Exactly solvable pieces for the spin-1 Heisenberg model on a five-coordinated tetragonal net, J = (1, 1/3, 1)

Spins 1 sit on an infinite five-coordinated tetragonal net. Its 3D cell has four sites (A1 to A4), and A4(1,0,−1) is A4 shifted by (1,0,−1) cells. Each cell's ten bonds form three symmetry classes:
class 1, J₁ = 1: A1–A4(1,0,−1), A2–A3(1,2,1) (making dimers)
class 2, J₂ = 1/3: A1–A4(1,0,0), A1–A4(0,0,−1), A2–A3(0,1,0), A2–A3(1,1,1) (making chains)
class 3, J₃ = 1: A1–A2, A1–A3, A2–A4, A3–A4 (making squares)
H = Σ J Sᵢ·Sⱼ counts each bond once, with ħ = 1. Bound the ground-state energy per site, e.

Decimal bounds are rounded outwards (lower ones down, upper ones up). Gaps and percentages come from the printed numbers.

Let cₖ be the mean of ⟨S·S⟩ over class k. The classes have 1/2, 1 and 1 bonds per site, so e = (1/2)c₁ + (1/3)c₂ + c₃. An operator inequality on a small piece, averaged over its symmetry copies, constrains c₁, c₂ and c₃ in any state. Minimizing e under such constraints gives a lower bound. A piece's sites are numbered as listed, and a sum of spins shares its letter with its quantum number.

Single bonds allow −2 ≤ c₁, c₂, c₃ ≤ 1, so e ≥ −11/3, with the optimum c = (−2, −2, −2).

Stars.
(a) On the three-arm star {A1, A2, A3, A4(1,0,−1)}, K = S₂+S₃+S₄ and T = S₁+K give S₁·K = (1/2)T(T+1) − (1/2)K(K+1) − 1, with minimum −4 at (K, T) = (3, 2) (next −3 at (2, 1), then −2 at (1, 0)). Its bonds 1–4 (class 1) and 1–2, 1–3 (class 3) give c₁ + 2c₃ ≥ −4, which the last optimum's −6 violates.
(b) On the four-arm star {A1, A2, A3, A4(1,0,0), A4(1,0,−1)}, K = S₂+S₃+S₄+S₅ and T = S₁+K give S₁·K = (1/2)T(T+1) − (1/2)K(K+1) − 1, with minimum −5 at (K, T) = (4, 3) (next −4 at (3, 2), then −3 at (2, 1)). Its bonds 1–5 (class 1), 1–4 (class 2) and 1–2, 1–3 (class 3) give c₁ + c₂ + 2c₃ ≥ −5, which the last optimum's −8 violates.
By (a) and (b), e = (1/6)(c₁ + 2c₃) + (1/3)(c₁ + c₂ + 2c₃) ≥ −2/3 − 5/3 = −7/3, now at c = (−1, −1, −3/2).

Complete multipartite pieces.
(c) On the square {A1, A4, A2, A3} (opposite corners first), K = S₁+S₂, L = S₃+S₄ and T = K+L give K·L = (1/2)T(T+1) − (1/2)L(L+1) − (1/2)K(K+1), with minimum −6 at (K, L, T) = (2, 2, 0) (next −5 at (2, 2, 1)). Its four bonds of class 3 give 4c₃ ≥ −6, which the last optimum's −6 just meets.
They gain nothing, as c = (−1, −1, −3/2) still satisfies the one inequality kept for these pieces.

Trial states give upper bounds.
Point the spins in a plane, with A1 at 0°, A2 at 165°, A3 at 180°, A4 at 345°, and turn them by 270°, 90° and 90° per cell along the three axes. Then c₁ = cos 165°, c₂ = cos 105° and c₃ = (1/2)cos 165° + (1/2)cos 180°, so e ≤ −1.5521.
Put A2 and A3 down and A1 and A4 up, reversing with each step along the third axis. Then 2 of 2, 2 of 4 and 4 of 4 bonds are antiparallel, so c = (−1, 0, −1) and e ≤ −3/2 = −1.5.
On each antiparallel bond of class 1 or 3, with i up and j down, now apply exp(−2iθ SˣᵢSʸⱼ), and write s = sin θ, u = cos θ. These gates commute, and a partner of spin S shortens a site's mean spin by u^(2S). Summing 2S over a site's partners gives m = 6. With g = uᵐ⁻¹, a gated bond's ⟨S·S⟩ is multiplied by gᵢgⱼ + s(gᵢ + gⱼ), and any other's by u^(2S) for each partner that its ends don't share:
  c₁ = −u¹⁰ − 2su⁵
  c₂ = 0
  c₃ = −u¹⁰ − 2su⁵
At s = 0.18, c ≈ (−1.1797, 0, −1.1797) and e ≤ −1.7695.
Or isolate the square {A1, A4, A2, A3}, repeated in every cell. Rotation-averaged ground states make all other bonds vanish. On {A1, A4, A2, A3}, the levels are those of (c). So e ≤ (−6)/4 = −3/2 = −1.5.

Each row keeps the pieces above it, except in the last column. Gaps run from the exact fractions above to the −1.7695 of the gated state, relative to its magnitude.
pieces added | inequalities kept for these pieces (the strongest for each left side) | e ≥ | gap | e ≥ from these and single bonds
single bonds | 6 | −3.6667 | 107% | −3.6667
stars | 13 | −2.3334 | 32% | −2.3334
complete multipartite pieces | 1 | −2.3334 | 32% | −3.1667
The last column also rests on:
  for complete multipartite pieces, e = (1/2)c₁ + (1/3)c₂ + (1/4)(4c₃) ≥ −1 − 2/3 − 3/2 = −19/6
Of the inequalities kept in all rows together, eleven aren't printed above, as no bound in the table needs them.

So −2.3334 ≤ e ≤ −1.7695. The gated state leaves slack 0.4609 in (a) and 1.4609 in (b). Multiplied by 1/6 and 1/3, that is 14% and 86% of the gap of 0.5639. With e ≤ −1.7695, the inequalities above force c₁ ≤ 0.795; c₂ ≤ 0.692; −1.500 ≤ c₃ ≤ −0.102.

Varying J₂ alone also uses:
  c₁ + 2c₂ ≥ −4, from equal weights on the three-arm star {A1, A4(1,0,0), A4(0,0,−1), A4(1,0,−1)}
  2c₂ + 2c₃ ≥ −5, from equal weights on the four-arm star {A1, A2, A3, A4(1,0,0), A4(0,0,−1)}
  c₁ + 2c₂ + 2c₃ ≥ −6, from equal weights on the five-arm star {A1, A2, A3, A4(1,0,0), A4(0,0,−1), A4(1,0,−1)}
The bound is then a broken line:
J₂ | optimal c | e ≥
0 to 1 | (−2, −1, −1) | −2 − J₂
1 to 2 | (−1, −3/2, −1) | −3/2 − (3/2)J₂